Particular solutions in a convex hexagon

The vertices are A(3, 0), B(5, 2), C(5, 3), D(4, 5), E(1, 3) and F(0, 1), anticlockwise. Enclose the lowest eigenvalues of the continuum −∇² with hard walls.

Bounds are rounded outwards (lower ones down, upper ones up), and the relative error ε is rounded up.

In polar coordinates about a corner, with θ = 0 on the next side and continuous across the polygon, write [ν] = J_ν(1.18r) sin νθ. If ν is a multiple of 180°/angle, this vanishes on both adjacent sides. The sum u of the terms below solves −∇²u = 1.18²u exactly, and is fitted to be small on the walls. Every fit starts from an accurate finite-element estimate of the level.

corner | angle | terms | r, θ at (2.5, 2) | value there
A | 116.57° | 2.22[1.544] + 0.05[3.088] + 0.9[4.633] | 2.062, 59.0° | 1.128
B | 135° | 1.84[4/3] + 1.71[8/3] − 0.08[4] | 2.500, 90.0° | 0.182
C | 153.43° | 1.08[1.173] + 0.4[2.346] − 1.8[3.519] | 2.693, 85.2° | 0.674
D | 82.87° | −2.99[2.172] + 0.02[4.344] | 3.354, 29.7° | −1.104
E | 150.26° | 1.48[1.198] + 0.18[2.396] − 1.26[3.594] | 1.803, 82.9° | 0.878
F | 81.87° | −1.64[2.199] + 1.93[4.397] | 2.693, 40.2° | −0.764

side | u at its midpoint, corner by corner | proved bound on its size along the side
AB | −0.1273 − 0.5399 + 0.3133 + 0.3661 = 0.0122 | 0.014
BC | 0.1800 − 0.2558 − 0.5811 + 0.6616 = 0.0047 | 0.0066
CD | 0.0600 + 0.5982 − 0.5211 − 0.1311 = 0.0060 | 0.015
DE | −0.3781 + 0.8628 + 0.2268 − 0.6982 = 0.0133 | 0.014
EF | 0.4431 − 0.7747 + 0.3072 + 0.0259 = 0.0015 | 0.011
FA | −0.6748 − 0.1927 + 0.5409 + 0.3383 = 0.0117 | 0.014

On the disc of radius 1.65 about (2.5, 2), the angular mean of u is 0.994 J₀(1.18r), whose square integrates to 0.994²π×1.65²(J₀² + J₁²), with J₀ = 0.255 and J₁ = 0.580 at the rim. So ‖u‖ ≥ 1.84. Then ε = (wall maximum)√area/‖u‖ ≤ 0.015√14.5/1.84 ≤ 0.032, and Moler–Payne puts a level between 1.18²/(1 ± ε), in [1.349, 1.439]. It is λ₁, since finite elements prove λ₂ ≥ 2.87. Longer sums, with the wavenumber refitted, give:

terms | relative error ε | lower | upper | time
24 | 0.0063 | 1.394 | 1.413 | 0.2 s
32 | 0.00069 | 1.4025 | 1.4045 | 0.3 s
40 | 2.7×10⁻⁵ | 1.403469 | 1.403546 | 0.3 s
48 | 7.3×10⁻⁷ | 1.4035062 | 1.4035083 | 0.3 s

With one corner left out and all 40 terms placed at the others, ε is 0.020 without E (ν = 1.198), 0.013 without C (ν = 1.173), 0.012 without B (ν = 4/3), 0.0081 without A (ν = 1.544), 0.00036 without F (ν = 2.199) and 0.00034 without D (ν = 2.172).

Higher levels are enclosed in the same way, and numbered by finite-element bounds on their neighbours.

level | the one before ≤ | the next ≥ | ε, 48 terms | enclosure
2 | 1.41 | 4.08 | 2.3×10⁻⁶ | 2.901286 to 2.901301
3 | 2.91 | 5.13 | 2.7×10⁻⁶ | 4.119852 to 4.119876
4 | 4.12 | 5.86 | 2.7×10⁻⁵ | 5.19963 to 5.19992